Free energy of the spin-½ anisotropic XY antiferromagnet in a field on the honeycomb lattice with third neighbours at T = 6

The infinite honeycomb lattice with third neighbours has sites A and B in each cell (x,y). With a bare letter meaning cell 0, the bonds of type 1 are the translates of A–B, A–B(−1,0) and A–B(0,−1); those of type 2 are the translates of A–B(−1,−1), A–B(−1,1) and A–B(1,−1). Each site has Pauli matrices X, Y, Z, and H is the sum of 2 XᵢXⱼ + YᵢYⱼ over bonds of type 1, (1/2) XᵢXⱼ + (1/4) YᵢYⱼ over bonds of type 2 and −2 Zᵢ over sites. Bound f = −T ln tr e^(−H/T) per site.

Bounds are rounded outwards (lower ones down, upper ones up). Gaps and their scale Δ come from the printed numbers, and Δ is rounded up.

Cover the lattice with copies of a tile of N sites. The product of their Gibbs states gives Nf ≤ −T ln tr e^(−H_tile/T) + ⟨cut bonds⟩ (Gibbs–Bogoliubov). For a lower bound, put bonds related by H's symmetries in one class, and divide each coupling in the tile by the share of its class that the tiles keep. H is then the mean of that tiling's symmetric images, and as f is concave in H, Nf is at least the scaled tile's free energy.

The tile 1 = A, 2 = B has these levels.
even number of ↓: on ↑↑, ↓↓, [−4, 1; 1, 4] gives −√17, √17
odd number of ↓: on ↑↓, ↓↑, [0, 3; 3, 0] gives −3, 3
The trace is e^(0.687184) + e^(1/2) + e^(−1/2) + e^(−0.68718) ≈ 4.7464, and the cut bonds average zero, so f ≤ −4.6721. It lacks a class of bond, and so gives no lower bound.

The tile 1 = B, 2 = A(1,0), 3 = A(0,1), 4 = B(0,1), repeated by (1,0) and (0,2), has these levels.
even number of ↓: −8.835, −6.490, −9/4, −0.096, 0.096, 9/4, 6.490, 8.835
odd number of ↓: −9.361, −5.368, −2.906, −0.600, 0.600, 2.906, 5.368, 9.361
With them unrounded, the trace is e^(1.56) + e^(1.47) + e^(1.08) + e^(0.89) + e^(0.48) + … ≈ 24.095, so f ≤ −4.7730. Scaling 1–2, 1–3, 3–4 by 2 and 2–4 by 6 makes the trace e^(2.84) + e^(2.79) + e^(1.26) + e^(0.99) + e^(0.80) + … ≈ 49.41, so f ≥ −5.8503.

These are the bounds from the tiles found to keep the most squared coupling, with times that leave out that search.
N | bonds kept | f ≥ | f ≤ | time
2 | 1 of 6 | – | −4.6721 | <0.01 s
4 | 4 of 12 | −5.8503 | −4.7730 | 0.01 s
6 | 9 of 18 | −5.5554 | −4.8839 | 0.02 s
10 | 17 of 30 | −5.4397 | −4.9258 | 0.6 s

Now order the sites by y, then x, then letter. Give each a shield, a few earlier sites, and let h be its bonds to earlier sites plus its field. By strong subadditivity, f is at least the mean over sites of ⟨h⟩ − T[S(site and shield) − S(shield)]. Each term alone is at least −T ln λmax(R), where R is e^(−h/T) traced over the site.
A has the earlier neighbours B(−1,0), B(1,−1), B(0,−1), B(−1,−1), and R spans 2.112 to 2.943.
B has the earlier neighbours A, A(1,−1), and R has eigenvalues 2.192, 2.220, 2.311, 2.339. Its shield then grows by B(1,−1), B(−1,0).
So −3 ln(2.943 × 2.339) gives f ≥ −5.79. The Markov entropy decomposition instead minimizes that mean over density matrices that agree wherever their images under H's symmetries overlap, with shields grown to k sites. Its gap to the best tiling's f ≤ −4.9258 is given relative to Δ = 1.05, the most that the best lower bound lets f lie below −T ln 2.
k | unknown averages | f ≥ | gap/Δ | time
2 | 216 | −5.5348 | 58% | 0.7 s
3 | 228 | −5.2051 | 27% | 0.2 s
4 | 376 | −5.2001 | 26% | 0.5 s

These are some uncertified averages in the density matrices that attain those bounds.
average | k = 2 | k = 3 | k = 4
⟨XX⟩ on A, B | −0.513 | −0.395 | −0.393
⟨YY⟩ on A, B | −0.068 | −0.140 | −0.135
⟨XX⟩ on A, B(−1,−1) | −0.506 | −0.297 | −0.297
⟨YY⟩ on A, B(−1,−1) | −0.034 | −0.050 | −0.043
⟨Z⟩ on A | 0.228 | 0.258 | 0.258
⟨XX⟩ on B(−1,0), B(1,−1) | 0.918 | 0.406 | 0.480
⟨XX⟩ on B(−1,0), B(0,−1) | 0.918 | 0.325 | 0.317
⟨XX⟩ on B(1,−1), B(−1,−1) | 0.923 | 0.720 | 0.579

With translations as the only lattice symmetry, k = 3 gives −5.3500. For comparison, the high-temperature series −T ln 2 − (383/64)T⁻¹ + (53843/6144)T⁻³ is no bound. It is set beside the bounds on f here.
T | k = 3 ≥ | tiles ≤ | series
24 | −16.890 | −16.836 | −16.884
12 | −8.829 | −8.715 | −8.811
6 | −5.206 | −4.925 | −5.116
3 | −4.165 | −3.443 | −3.750
3/2 | −4.104 | −3.078 | −2.433